Effective mass along ∇x from the ground state's density, in an orthorhombic lattice with space group P2₁2₁2₁

In the infinite continuum, H = −∇² + (∇²√ρ)/√ρ has ground state √ρ, where

ρ = 1 − 0.35 C₁ − 0.4 C₂ − 0.35 C₃ + 0.6 C₄
C₁ = cos x sin z
C₂ = sin y cos z
C₃ = sin x cos y
C₄ = cos x cos y cos z

The coordinates are the phases of the reciprocal basis vectors, in which ∇² = ∂x² + 1.5∂y² + 0.5∂z². For small k along ∇x the lowest band is φ|k|². Bound φ = m/m*, which is also a mean-field condensate's superfluid fraction at this density.

Bounds are rounded outwards (lower ones down, upper ones up). Percentages come from the printed numbers.

For periodic u, the state √ρ exp(iκ(x + u)) has energy κ²J, where J = ⟨ρ|∇(x + u)|²⟩ is a mean over the cell. The best u is exact to order κ², so φ = min J. Subdividing the cell proves 0.12 ≤ ρ ≤ 1.88, so φ ≥ 0.12. By Cauchy–Schwarz, any conserved current also gives a lower bound. A uniform one gives φ ≥ 1/⟨1/ρ⟩ ≥ 0.80, and straight streamlines (Leggett) the mean of each line's harmonic mean, φ ≥ 0.87. At fixed x, ρ averages to 1, so no u(x) improves on φ ≤ 1.

Any u has a residual r = ∇·ρ∇(x + u), and correcting it would lower J by exactly ⟨r (−∇·ρ∇)⁻¹ r⟩. Replacing ρ there by its extremes puts the minimum between J − R/0.12 and J − R/1.88, where R = ⟨r (−∇²)⁻¹ r⟩. These 18 waves are needed, with −∇²f = tf:

wave | t | mean square
f₁ = sin x sin z | 1.5 | 1/4
f₂ = cos x cos y | 2.5 | 1/4
f₃ = sin x cos y cos z | 3 | 1/8
f₄ = cos z | 0.5 | 1/2
f₅ = cos y sin z | 2 | 1/4
f₆ = sin 2x | 4 | 1/2
f₇ = cos 2x cos z | 4.5 | 1/4
f₈ = sin x sin y sin 2z | 4.5 | 1/8
f₉ = cos 2x cos y sin z | 6 | 1/8
f₁₀ = sin 2x cos 2z | 6 | 1/4
f₁₁ = cos 2y cos z | 6.5 | 1/4
f₁₂ = sin x sin 2y | 7 | 1/4
f₁₃ = sin 2x cos y sin 2z | 7.5 | 1/8
f₁₄ = cos x sin 2y cos z | 7.5 | 1/8
f₁₅ = sin x sin 2y cos 2z | 9 | 1/8
f₁₆ = sin 2x cos 2y | 10 | 1/4
f₁₇ = cos 2x cos 2y cos z | 10.5 | 1/8
f₁₈ = sin 2x cos 2y cos 2z | 12 | 1/8

∇x·∇C₁ = −f₁, ∇x·∇C₂ = 0, ∇x·∇C₃ = f₂ and ∇x·∇C₄ = −f₃. So u = 0 has r = 0.35 f₁ − 0.35 f₂ − 0.6 f₃ and R = 0.35²×(1/4)/1.5 + 0.35²×(1/4)/2.5 + 0.6²×(1/8)/3 ≈ 0.04767, giving 0.602 ≤ φ ≤ 0.975, which gains nothing from below. Next vary u in f₁, f₂ and f₃.

−∇·(C₁∇f₁) = (1/2) f₆ − (3/4) f₁₀
−∇·(C₂∇f₁) = f₈
−∇·(C₃∇f₁) = (1/4) f₅ − (5/4) f₉
−∇·(C₄∇f₁) = (3/4) f₁₃
−∇·(C₁∇f₂) = (3/4) f₅ + (7/4) f₉
−∇·(C₂∇f₂) = 2 f₁₄
−∇·(C₃∇f₂) = (1/2) f₆ + (5/4) f₁₆
−∇·(C₄∇f₂) = (1/2) f₇ + (3/4) f₁₁ + (5/4) f₁₇
−∇·(C₁∇f₃) = (9/8) f₁₃
−∇·(C₂∇f₃) = f₁₂ + (5/4) f₁₅
−∇·(C₃∇f₃) = (1/8) f₄ − (5/8) f₇ + (7/8) f₁₁ − (11/8) f₁₇
−∇·(C₄∇f₃) = (1/4) f₆ + (3/8) f₁₀ + (5/8) f₁₆ + (3/4) f₁₈

With coefficients c₁, c₂ and c₃, J = 1 − 0.175 c₁ + 0.175 c₂ + 0.15 c₃ + 0.375 c₁² + 0.625 c₂² + 0.375 c₃². Near its minimum, u = 0.23 f₁ − 0.14 f₂ − 0.2 f₃ has J ≈ 0.9523 and
r = 0.005 f₁ − 0.00875 f₄ − 0.016625 f₅ + 0.04575 f₆ + 0.08575 f₇ + 0.092 f₈ − 0.186375 f₉ − 0.015375 f₁₀ + 0.00175 f₁₁ − 0.08 f₁₂ − 0.18225 f₁₃ − 0.112 f₁₄ − 0.1 f₁₅ + 0.01375 f₁₆ + 0.20125 f₁₇ + 0.09 f₁₈.
Then R ≈ 0.00346 (its largest parts being 21% from f₉, 16% from f₁₃ and 14% from f₁₇), so 0.923 ≤ φ ≤ 0.951. The best u has the symmetry of ∇x·∇ρ, and all such waves up to a cutoff give:

symmetrized waves in u | J ≤ | φ ≥ | φ ≤ | width/(1 − φ) | time
8 with t ≤ 3 | 0.953 | 0.923 | 0.951 | 54% | 1 ms
20 with t ≤ 6 | 0.951 | 0.934 | 0.950 | 31% | 1 ms
44 with t ≤ 10.5 | 0.9485 | 0.9453 | 0.9483 | 5.8% | 1 ms
98 with t ≤ 18 | 0.94805 | 0.94730 | 0.94801 | 1.4% | 2 ms
219 with t ≤ 31.5 | 0.94794 | 0.94781 | 0.94793 | 0.23% | 5 ms
480 with t ≤ 54 | 0.9479152 | 0.9479054 | 0.9479146 | 0.018% | 13 ms

So 1.054947 ≤ m*/m ≤ 1.054958. Second order in ρ − 1 gives 1 − 0.04767, which is provably too high, by about 8.5% of 1 − φ. Along ∇y, φ lies in [0.9211, 0.9212], so that direction is heavier. Along ∇z, φ lies in [0.9700, 0.9701], so that direction is lighter.

Changing the modulation gives:

ρ | second order | certified φ
1 − 0.175 C₁ − 0.2 C₂ − 0.175 C₃ + 0.3 C₄ | 0.9881 | [0.9878, 0.9879]
1 − 0.4 C₂ − 0.35 C₃ + 0.6 C₄ | 0.9728 | [0.9706, 0.9707]
1 − 0.35 C₁ − 0.35 C₃ + 0.6 C₄ | 0.9523 | [0.9491, 0.9492]
1 − 0.35 C₁ − 0.4 C₂ + 0.6 C₄ | 0.9646 | [0.9621, 0.9622]
1 − 0.35 C₁ − 0.4 C₂ − 0.35 C₃ | 0.9673 | [0.9656, 0.9657]